12 repelling beads joined by 14 springs

Classical beads a to l move in three dimensions. Each of the springs ab, bc, bk, bl, cd, ci, cj, de, ef, ej, ek, fg, fh, fi has the energy r²/2, and each of the 66 pairs of beads adds 1/r, r being their distance. Springs can cross. Enclose the lowest energy E₀.

Bounds are rounded outwards (lower ones down, upper ones up), the best c down, and energies in other dimensions up. Unless stated otherwise, gaps come from the printed bounds.

For any w > 0, 1/r ≥ m(w) − wr²/2 with m = (3/2)w^(1/3), and equality at w = 1/r³. Giving each pair a weight w leaves Σ m(w) plus a quadratic form in the positions, with the matrix Ω = L − L(w), where L is the springs' graph Laplacian and L(w) that of the weights. So Ω ⪰ 0 proves E₀ ≥ Σ m(w).

Equal weights. The degrees are 1, 4, 4, 2, 4, 4, 1, 1, 2, 2, 2, 1, and det(λ − L) = λ(λ − 1)²(λ − 2)(λ⁴ − 11λ³ + 37λ² − 41λ + 10)(λ⁴ − 13λ³ + 55λ² − 83λ + 36). Its lowest nonzero root, 0.3358, must cover the eigenvalue 12w of L(w), so w = 0.02798 (rounded down) and E₀ ≥ 30.05.

Paths. There are 14, 26, 18, 4, 4 pairs at graph distances D = 1, 2, 3, 4, 5. Try w = c/D³. By Cauchy–Schwarz a pair's r² is at most D times the sum of r² along a shortest path, so it loads each spring there by c/D², shared equally among such paths. The loads, divided by c, are
bc ef: 1 + 6/4 + 7/9 + 2/16 + 2/25 = 3.4828
ci ek: 1 + 4/4 + 5/9 + 2/16 + 2/25 = 2.7606
bk fi: 1 + 4/4 + 3/9 + 2/16 + 2/25 = 2.5383
ab bl fg fh: 1 + 3/4 + 4/9 + 1/16 + 2/25 = 2.3369
cd cj de ej: 1 + 3/4 + 2/9 = 1.9722
Loads up to 1 keep Ω ⪰ 0, so c ≈ 0.2871. The unrounded c gives m ≈ 0.9896, 0.4948, 0.3299, 0.2474, 0.1979 and E₀ ≥ 34.43. Testing Ω directly allows c = 0.41, for 38.77.

Free weights. E is convex in the Gram matrix of the beads, so its minimum in 11 dimensions is easy to find, and its unrounded distances give the best w, here rounded down.
pairs | D | r | w | m | r in 3D
ab bl fg fh | 1 | 1.353 | 0.403 | 1.1080 | 1.35
bc ef | 1 | 1.730 | 0.193 | 0.8668 | 1.75
bk fi | 1 | 1.388 | 0.374 | 1.0807 | 1.40
cd cj de ej | 1 | 1.253 | 0.508 | 1.1969 | 1.22
ci ek | 1 | 1.550 | 0.268 | 0.9671 | 1.57
ac cl eg eh | 2 | 2.839 | 0.0437 | 0.5283 | 2.86
ak gi hi kl | 2 | 2.449 | 0.068 | 0.6122 | 2.46
al gh | 2 | 1.728 | 0.193 | 0.8668 | 1.71
bd bj df fj | 2 | 2.437 | 0.069 | 0.6152 | 2.28
be cf | 2 | 2.552 | 0.0601 | 0.5876 | 2.57
bi fk | 2 | 3.083 | 0.0341 | 0.4864 | 3.32
ce | 2 | 1.472 | 0.313 | 1.0184 | 1.51
ck ei | 2 | 1.706 | 0.201 | 0.8787 | 1.76
di dk ij jk | 2 | 1.951 | 0.134 | 0.7676 | 1.77
dj | 2 | 1.607 | 0.24 | 0.9322 | 1.92
ad aj dg dh dl gj hj jl | 3 | 3.509 | 0.0231 | 0.4272 | 3.12–3.60
ae cg ch el | 3 | 3.689 | 0.0199 | 0.4065 | 3.72
ai gk hk il | 3 | 4.134 | 0.0141 | 0.3624 | 4.39
bf | 3 | 3.945 | 0.0162 | 0.3795 | 4.14
ik | 3 | 2.702 | 0.0506 | 0.5548 | 2.98
af bg bh fl | 4 | 5.036 | 0.00783 | 0.2979 | 5.25
ag ah gl hl | 5 | 6.091 | 0.00442 | 0.2462 | 6.23–6.46
Ω has the diagonal 0.195, 2.363, 1.822, 0.246, 1.822, 2.363, 0.195, 0.195, 0.64, 0.246, 0.64, 0.195, and exact elimination finds only the positive pivots 0.195, 0.539, 0.971, 0.1, 0.176, 0.748, 0.003, 0.003, 0.003, 0.002, 0.002. So E₀ ≥ 42.33. Weights of 14 digits (0.01 s) give 42.36, and with the best of 150 descents in 3D,
42.36 ≤ E₀ ≤ 42.49.

Relative to the upper bound, the gap is 29% with equal weights, 19% with paths, 8.8% with the best c and 0.31% with free weights. The relaxed optimum spans 6 dimensions (numerically), with Σx² = 45.6, 3.10, 2.53, 1.49, 1.49, 1.29 along its principal axes. The trial has Σx² = 50.1, 4.77, 2.86. Of the gap, from unrounded values, 0.3% is the quadratic form Ω, and the tangents lose 99.7%, led by the rows of dj (25.6%), di (22.2%) and ad (19.9%). The best energies found in 1D (53.62) and in 2D (43.44) obey the same bound.